Lowest level of a decomino with repulsive and attractive walls

A · · ·
B C D ·
E F G H
I J · ·

In the union of these 10 unit squares, a particle has the energy ∫|∇ψ|² + ∮αψ², so that ∂ψ/∂n + αψ = 0 on the boundary. Here α = −1 along the right of J and the right of H; and α = 1 on every other wall. Bound the lowest eigenvalue λ, in the continuum, and decide its sign. Also bound s = ∫ψ² over the walls with α = −1, for the normalized ground state.

Bounds are rounded outwards (lower ones down, upper ones up). Gaps and the bounds on s come from the printed numbers.

A constant ψ gives λ ≤ (1×14 − 1×2)/10 = 6/5. Along a straight run of squares, the energy per unit probability is at least the lowest level of an interval with the same length and end coefficients.

direction | runs | length | α at the ends | level ≥
along x | A | 1 | 1, 1 | 1.707
along x | BCD | 3 | 1, 1 | 0.434
along x | EFGH | 4 | −1, 1 | −1
along x | IJ | 2 | −1, 1 | −1
along y | ABEI | 4 | 1, 1 | 0.289
along y | CFJ | 3 | 1, 1 | 0.434
along y | DG | 2 | 1, 1 | 0.740
along y | H | 1 | 1, 1 | 1.707

No square's two runs are cheaper than E's, so slicing gives λ ≥ −0.711.

From above, try a piecewise bilinear ψ with these corner values:

 2  1  ·  ·  ·
 4  6  7  4  ·
 7 12 13  9 16
 7 14 16  8 16
 4  8 19  ·  ·

Summed over A to J, ∫|∇ψ|² = (84 + 204 + 222 + 256 + 226 + 52 + 238 + 340 + 312 + 348)/6 = 1141/3 and ∫ψ² = (420 + 1992 + 3360 + 2578 + 3712 + 6832 + 4876 + 5572 + 2604 + 7464)/36 = 19705/18. The integral of ψ² is 563 where α = −1 and 2830/3 where α = 1. So λ ≤ 1956/2815 ≤ 0.6949.

Hersch's method gives each shared edge its own number p, and adds p∫ψ² over that edge to the energy on one side and −p∫ψ² on the other, which changes nothing in total. Each square then separates into intervals with these Robin coefficients at their ends (α at walls), and λ is at least the lowest square's level. The table gives each interval's two coefficients and its ground state, with rounded constants and coordinates measured within the square, and adds up the exact levels, each rounded down.

square | x ends: ground state | y ends: ground state | level ≥
A | (1, 1): cos(1.31x − 0.65) | (−1.13, 1): cosh(1.15(1−y) + 1.3) | 1.707 − 1.313 = 0.394
B | (1, −0.24): sin(0.642x + 0.57) | (−0.54, 1.13): sinh(0.130(1−y) + 0.12) | 0.412 − 0.017 = 0.395
C | (0.24, 0.07): cos(0.544x − 0.42) | (−0.44, 1): sin(0.318(1−y) + 0.31) | 0.295 + 0.101 = 0.396
D | (−0.07, 1): cos(0.806x + 0.087) | (−0.64, 1): sinh(0.500(1−y) + 0.55) | 0.649 − 0.251 = 0.398
E | (1, −0.54): sinh(0.263x + 0.27) | (0.01, 0.54): cos(0.683y − 0.015) | −0.070 + 0.466 = 0.396
F | (0.54, 0.66): cos(1.04x − 0.48) | (−0.74, 0.44): cosh(0.832(1−y) + 0.59) | 1.086 − 0.692 = 0.394
G | (−0.66, −0.23): cosh(1.01(1−x) − 0.23) | (1, 0.64): cos(1.19y − 0.70) | −1.023 + 1.419 = 0.396
H | (0.23, −1): cosh(1.14x + 0.20) | (1, 1): cos(1.31y − 0.65) | −1.311 + 1.707 = 0.396
I | (1, −0.68): sinh(0.571x + 0.65) | (1, −0.01): cos(0.853y − 0.86) | −0.326 + 0.727 = 0.401
J | (0.68, −1): cosh(1.05x + 0.77) | (1, 0.74): cos(1.23y − 0.68) | −1.111 + 1.504 = 0.393

Hence λ ≥ 0.393, set by J. Subdividing tightens this. Each row below uses the optimal p on its grid for the lower bound, and Rayleigh–Ritz with piecewise biquadratic functions for the upper one. The best trial state's kinetic energy is 0.695. Graded parts grow as 1:3:5:… from both ends.

parts per side | numbers p | functions | lower | upper | gap/kinetic energy | time
1 | 12 | 57 | 0.396 | 0.483 | 13% | 8 ms
2 equal | 64 | 193 | 0.432 | 0.472 | 5.8% | 20 ms
4 graded | 288 | 705 | 0.454 | 0.466 | 1.7% | 40 ms
8 graded | 1216 | 2689 | 0.4611 | 0.4640 | 0.42% | 0.1 s
16 graded | 4992 | 10497 | 0.46304 | 0.46376 | 0.10% | 0.5 s

The attraction is too weak to pull λ below zero, which the printed certificate is the first to prove.

If α = −1 is changed to β, the old ground state shows that the new level is at most 0.46376 + (β + 1)s.

β | lower | upper | hence
−1.5 | −0.53219 | −0.53181 | s ≤ 2.00
−1.1 | 0.3462 | 0.3476 | s ≤ 1.18
−0.9 | 0.5518 | 0.5531 | s ≥ 0.880
−0.5 | 0.76475 | 0.76528 | s ≥ 0.601

The best biquadratic trial state has s = 1.01, with 52.5% along the right of J and 47.5% along the right of H.